Ising model on the bcc lattice, with J₁, J₃ and Y

The infinite bcc lattice consists of the integer points (x, y, z) with all three coordinates even or all odd, with metric R² = x² + y² + z². Each site has a spin σ = ±1, and H = Σ J σᵢσⱼ + Σ Y σᵢσⱼσₖσₗ, counting each pair once, with couplings labelled by symmetry class. Y acts on every image of the rhombus (1,−1,−1), (0,0,0), (2,0,0), (1,1,1) (6 per site).

class | R² | example | pairs per site
1 | 3 | (0,0,0) to (1,1,1) | 4
3 | 8 | (0,0,0) to (2,2,0) | 6

Bound the ground-state energy per site, E₀, for (J₁, J₃, Y) = (4, 2, −1), (−12, 5, −1), (8, 6, −3) and (3, 1, 1).

With spatial averages C = ⟨σᵢσⱼ⟩ and U = ⟨σᵢσⱼσₖσₗ⟩, the energy per site is E = 4J₁C₁ + 6J₃C₃ + 6YU. An inequality that holds in every state of a small cluster can be averaged over all the cluster's symmetry images. That makes it a linear constraint on these moments in any configuration, periodic or not. Below, a, b, c, … are the values on a cluster's sites, in order, and brackets give the classes of their pairs. Each step adds a constraint that the last optimum violates, and minimizes E again. The steps were picked from a wider search, with the final certificate known.

For (4, 2, −1), E = 16C₁ + 12C₃ − 6U. Term by term, E ≥ −34 at the moments (C₁, C₃, U) = (−1, −1, 1).
On the triangle a (0,0,0), b (2,2,0), c (1,1,1) [ac, bc in class 1; ab in 3], ⟨(a+b+c)²⟩ = 3 + 4C₁ + 2C₃ ≥ 1, as the sum is odd, so L₁ = 1 + 2C₁ + C₃ ≥ 0. It was −2 at the last optimum; now linear programming gives E ≥ −18 at (0, −1, 1).
On the equilateral triangle a (2,0,0), b (0,2,0), c (0,0,2) [all pairs in class 3], (a+b+c)² ≥ 1 gives L₂ = 1 + 3C₃ ≥ 0. It was −2; now E ≥ −46/3 at (−1/3, −1/3, 1).
On the centred tetrahedron a (0,0,0), b (2,2,0), c (1,1,1), d (2,0,2), e (0,2,2) [ac, bc, cd, ce in 1; ab, ad, ae, bd, be, de in 3], ⟨(a+b+c+d+e)²⟩ = 5 + 8C₁ + 12C₃ ≥ 1, so L₃ = 1 + 2C₁ + 3C₃ ≥ 0. It was −2/3; now E ≥ −14 at (−1/2, 0, 1).
On a (1,1,−1), b (0,0,0), c (2,0,0), d (0,2,0), e (1,1,1), add these lines, whose means follow the arrows:
  2(ab + be) + ac + ad + ce + de → 8C₁
  6cd → 6C₃
  2(bc + bd) − 4ae → 0, in a further class 2, with R² = 4
  −6acde → −6U
Over 2⁵ states the least sum is −8, so L₄ = 4 + 4C₁ + 3C₃ − 3U ≥ 0. It was −1; now E ≥ −12 at (−1/2, 0, 2/3).
The certificate is E + 12 = 3L₁ + L₃ + 2L₄, in which no term is negative. From above, a search of periodic cells suggests σ = −1 only where 3x + z ≡ 0, 2 mod 8 (4-site cell). Per cell 12 of 16 and 12 of 24 pairs are antiparallel, which matches the optimum, so E₀ = −12.
Relative to the ordering energy (a uniformly random configuration’s energy minus this one’s), 12, the gap went 183%, 50%, 28%, 17%, 0, and dropping one constraint reopens it to 17% (L₁), 5.6% (L₃) or 17% (L₄). For general couplings the multipliers are 3J₁ − 3J₃ + 3Y on L₁, 3J₃ + Y − J₁ on L₃ and −2Y on L₄. Varying J₃ alone, the proof holds for 5/3 ≤ J₃ ≤ 3. Below 5/3 the structure is beaten by σ = −1 only where x ≡ 0 mod 2 (2-site cell, B2 order), with moments (−1, 1, 1). Above 3 it is beaten by σ = −1 only where x − z ≡ 0 mod 4 (2-site cell), with moments (0, −1/3, 1).

For (−12, 5, −1), E = −48C₁ + 30C₃ − 6U. With L₁ to L₄, E ≥ −64 at (1, −1/3, 1).
On the sites of L₁, (a+b−c)² ≥ 1 gives L₅ = 1 − 2C₁ + C₃ ≥ 0. It was −4/3; now E ≥ −32 at (1/3, −1/3, 1).
On the sites of L₃, ⟨(a+b−c+d+e)²⟩ = 5 − 8C₁ + 12C₃ ≥ 1, so L₆ = 1 − 2C₁ + 3C₃ ≥ 0. It was −2/3; now E ≥ −30 at (1/2, 0, 1).
On the sites of L₄, add:
  −(ac + ad + ce + de) − 2(ab + be) → −8C₁
  6cd → 6C₃
  2(bc + bd) − 4ae → 0, in class 2
  −6acde → −6U
Over 2⁵ states the least sum is −8, so L₇ = 4 − 4C₁ + 3C₃ − 3U ≥ 0. It was −1; now E ≥ −28 at (1/2, 0, 2/3).
The certificate is E + 28 = 18L₅ + 2L₆ + 2L₇. Take σ = −1 only where x − z ≡ 0, 2 mod 8 (4-site cell). Per cell 4 of 16 and 12 of 24 pairs are antiparallel, which matches the optimum, so E₀ = −28.
Relative to the ordering energy, 28, the gap went 129%, 14%, 7.1%, 0, and dropping one constraint reopens it to 43% (L₅), 4.8% (L₆) or 7.1% (L₇). The simpler choice of σ = +1 everywhere has moments (1, 1, 1), so the certificate's nonzero term is L₆ = 2, and it lies 2·2 = 4 above the lower bound.

For (8, 6, −3), E = 32C₁ + 36C₃ − 18U. With L₁ to L₇, E ≥ −30 at (0, −1/3, 1).
The certificate is E + 30 = 8L₃ + 4L₄ + 6(1 − U). Take σ = −1 only where x − z ≡ 0 mod 4 (2-site cell). Per cell 4 of 8 and 8 of 12 pairs are antiparallel, which matches the optimum, so E₀ = −30.
Relative to the ordering energy, 30, dropping one constraint reopens the gap to 8.9% (L₃) or 13% (L₄). As C₃ = −1/3 + (2/3)L₃ − (1/3)L₄ + (1 − U), any configuration within ε of E₀ has −1/3 − (1/12)ε ≤ C₃ ≤ −1/3 + (1/6)ε.

For (3, 1, 1), E = 12C₁ + 6C₃ + 6U. With L₁ to L₇, E ≥ −12 at (−1, 1, −1).
On the rhombus a (1,−1,−1), b (0,0,0), c (2,0,0), d (1,1,1), add:
  ab + ac + bd + cd → 4C₁
  2abcd → 2U
Over 2⁴ states the least sum is −2, so L₈ = 1 + 2C₁ + U ≥ 0. It was −2; now E ≥ −8 at (0, −1/3, −1).
The certificate is E + 8 = 2L₃ + 4L₈ + 2(1 + U). Take σ = −1 only where z ≡ 0, 1 mod 4 (4-site cell, B11 order). Per cell 8 of 16 and 16 of 24 pairs are antiparallel, which matches the optimum, so E₀ = −8.
Relative to the ordering energy, 8, the gap went 50%, 0, and dropping one constraint reopens it to 50% (L₈). Dropping just L₃ costs nothing. For general couplings the multipliers are 2J₃ on L₃, 2J₁ − 2J₃ on L₈ and 2J₃ + 6Y − 2J₁ on (1 + U). Varying J₃ alone, the proof holds for 0 ≤ J₃ ≤ 3. Below 0 the structure is beaten by σ = −1 only where x ≡ 0 mod 2 (2-site cell, B2 order), with moments (−1, 1, 1).

The searches whose results were kept took 0.1 s, with candidate clusters and inequalities already listed.